Onsager's bound for 12 fermions with six internal states around a charge 12

In atomic units and in the continuum, twelve fermions of unit mass, each with six internal states, around a fixed charge 12 have H = Σ (pᵢ²/2 − 12/rᵢ) + Σ 1/rᵢⱼ, with 66 pairs. Bound the lowest energy E.

Final and intermediate bounds are rounded outwards (lower ones down, upper ones up), with their coefficients rounded in the safe direction. Gaps and percentages come from the printed numbers.

1. Bare shells. The repulsion is positive and can be dropped. The levels −72/n², with 6n² places each, fill as 6, 6, so E ≥ −72·(6 + 6/4) = −540.

2. Screened shells. Let v = δ/(e^(δr) − 1). Lowering the centrifugal 1/r² to v² + δv makes −12v solvable (Eckart), with levels −(12/n − nδ/2)²/2 for all ℓ < n. Once n²δ ≥ 24 a level counts as 0, which is higher. Their filled sum is at least
S = −3(12 − δ/2)² − 3(6 − δ)² = −540 + 72δ − 15δ²/4.
A cloud with potential Q(1/r − v) turns p²/2 − 12/r into Q/12 of the screened operator plus 1 − Q/12 of the bare one, and each is filled separately.

3. One kernel for everything. The kernel w = 1/r − v has a positive Fourier transform (Mathieu's inequality), and w(0) = δ/2. So the w-energy of 12 unit charges and a central −Q, self-energies included, isn't negative: Σ 1/rᵢⱼ ≥ QΣ w(rᵢ) − (12 + Q²)δ/4. Here and below, the rows show the best Q from a scan of integers, and a few others.
Q = 6: E ≥ (1/2)S − (1/2)·540 − (12/4 + 36/4)δ ≥ −540 + 24δ − 1.875δ², at least −463.2 for δ = 6.4.
Q = 8: E ≥ (2/3)S − (1/3)·540 − (12/4 + 64/4)δ ≥ −540 + 29δ − 2.5δ², at least −455.9 for δ = 5.8.
Q = 12: E ≥ S − (12/4 + 144/4)δ ≥ −540 + 33δ − 3.75δ², at least −467.4 for δ = 4.4.

4. Onsager's inequality. The kernel (1 − e^(−μr))/r < 1/r is positive definite, and completing its square about a potential u(r)/r with u(0) = 0 gives Σ 1/rᵢⱼ ≥ Σ u(rᵢ)/rᵢ − ½∫(u′² + u″²/μ²)dr − 6μ. For u = Q(1 − rv) the integral term is Q²(δ + δ³/(5μ²))(15 − π²)/36, and (15 − π²)/36 < 1/7. The best μ/δ is near (Q²/105)^(1/3).
Q = 6, μ = 0.7δ: E ≥ (1/2)S − (1/2)·540 − (36/7 + 36/(35·0.7²) + 12·0.7/2)δ ≥ −540 + 24.55δ − 1.875δ², at least −459.7 for δ = 6.5.
Q = 9, μ = 0.92δ: E ≥ (3/4)S − (1/4)·540 − (81/7 + 81/(35·0.92²) + 12·0.92/2)δ ≥ −540 + 34.17δ − 2.813δ², at least −436.3 for δ = 6.1.
Q = 12, μ = 1.1δ: E ≥ S − (144/7 + 144/(35·1.1²) + 12·1.1/2)δ ≥ −540 + 41.42δ − 3.75δ², at least −425.7 for δ = 5.5.

5. A trial state. For this bound, take the filling 1s⁶ 2p⁶, which needn't be the atom's own. Average over determinants and drop exchange. By Newton's theorem each pair repels by at most ⟨1/r⟩ of its later member, so each subshell sees a point charge Z* and can be hydrogenic. Within a nodeless one there is a further factor 1 − C(4n, 2n)/16ⁿ, at most 5/8 for 1s and 0.73 for 2p.
1s⁶: Z* = 12 − 2.5·5/8 = 10.4375, energy −6·10.4375²/2 ≤ −326.8
2p⁶: Z* = 12 − 6 − 2.5·0.73 = 4.175, energy −6·4.175²/8 ≤ −13.0
The sum gives E ≤ −339.8.

Result: −425.7 ≤ E ≤ −339.8. Relative to the trial state's total binding, 339.8, the gaps are 58.9% (no repulsion), 34.2% (Onsager, one kernel) and 25.3% (Onsager). Screening with Q = 12 closes 57.1% of the first gap.

Second case. Twelve fermions of unit mass, each with six internal states, around a fixed charge 13 have H = Σ (pᵢ²/2 − 13/rᵢ) + Σ 1/rᵢⱼ, with 66 pairs.

1. Bare shells. The levels −169/(2n²), with 6n² places each, fill as 6, 6, so E ≥ −(169/2)·(6 + 6/4) = −2535/4 ≥ −633.8.

2. Screened shells. Their filled sum is at least
S = −3(13 − δ/2)² − 3(13/2 − δ)² = −2535/4 + 78δ − 15δ²/4.

3. Onsager's inequality. The kernel (1 − e^(−μr))/r < 1/r is positive definite, and completing its square about a potential u(r)/r with u(0) = 0 gives Σ 1/rᵢⱼ ≥ Σ u(rᵢ)/rᵢ − ½∫(u′² + u″²/μ²)dr − 6μ. The best μ/δ is near (Q²/105)^(1/3).
Q = 6, μ = 0.7δ: E ≥ (6/13)S − (7/13)·633.8 − (36/7 + 36/(35·0.7²) + 12·0.7/2)δ ≥ −633.8 + 24.55δ − 1.731δ², at least −546.8 for δ = 7.1.
Q = 9, μ = 0.92δ: E ≥ (9/13)S − (4/13)·633.8 − (81/7 + 81/(35·0.92²) + 12·0.92/2)δ ≥ −633.8 + 34.17δ − 2.597δ², at least −521.5 for δ = 6.6.
Q = 12, μ = 1.1δ: E ≥ (12/13)S − (1/13)·633.8 − (144/7 + 144/(35·1.1²) + 12·1.1/2)δ ≥ −633.8 + 41.42δ − 3.462δ², at least −510.0 for δ = 6.
Q = 13, μ = 1.2δ: E ≥ S − (169/7 + 169/(35·1.2²) + 12·1.2/2)δ ≥ −633.8 + 43.30δ − 3.75δ², at least −508.9 for δ = 5.8.

4. A trial state.
1s⁶: Z* = 13 − 2.5·5/8 = 11.4375, energy −6·11.4375²/2 ≤ −392.4
2p⁶: Z* = 13 − 6 − 2.5·0.73 = 5.175, energy −6·5.175²/8 ≤ −20.0
The sum gives E ≤ −412.4.

Result: −508.9 ≤ E ≤ −412.4. Relative to the trial state's total binding, 412.4, the gaps are 53.7% (no repulsion) and 23.4% (Onsager). Screening with Q = 13 closes 56.4% of the first gap.

Rescaling step 1 shows that a state with kinetic energy T has a nuclear attraction of at most 2√(633.8T). In the state of energy E, T = −E ≥ 412.4 by the virial theorem, and the repulsion is the attraction less 2T. That falls with T here, so ⟨Σ 1/rᵢⱼ⟩ ≤ 2√(633.8·412.4) − 2·412.4 ≤ 198.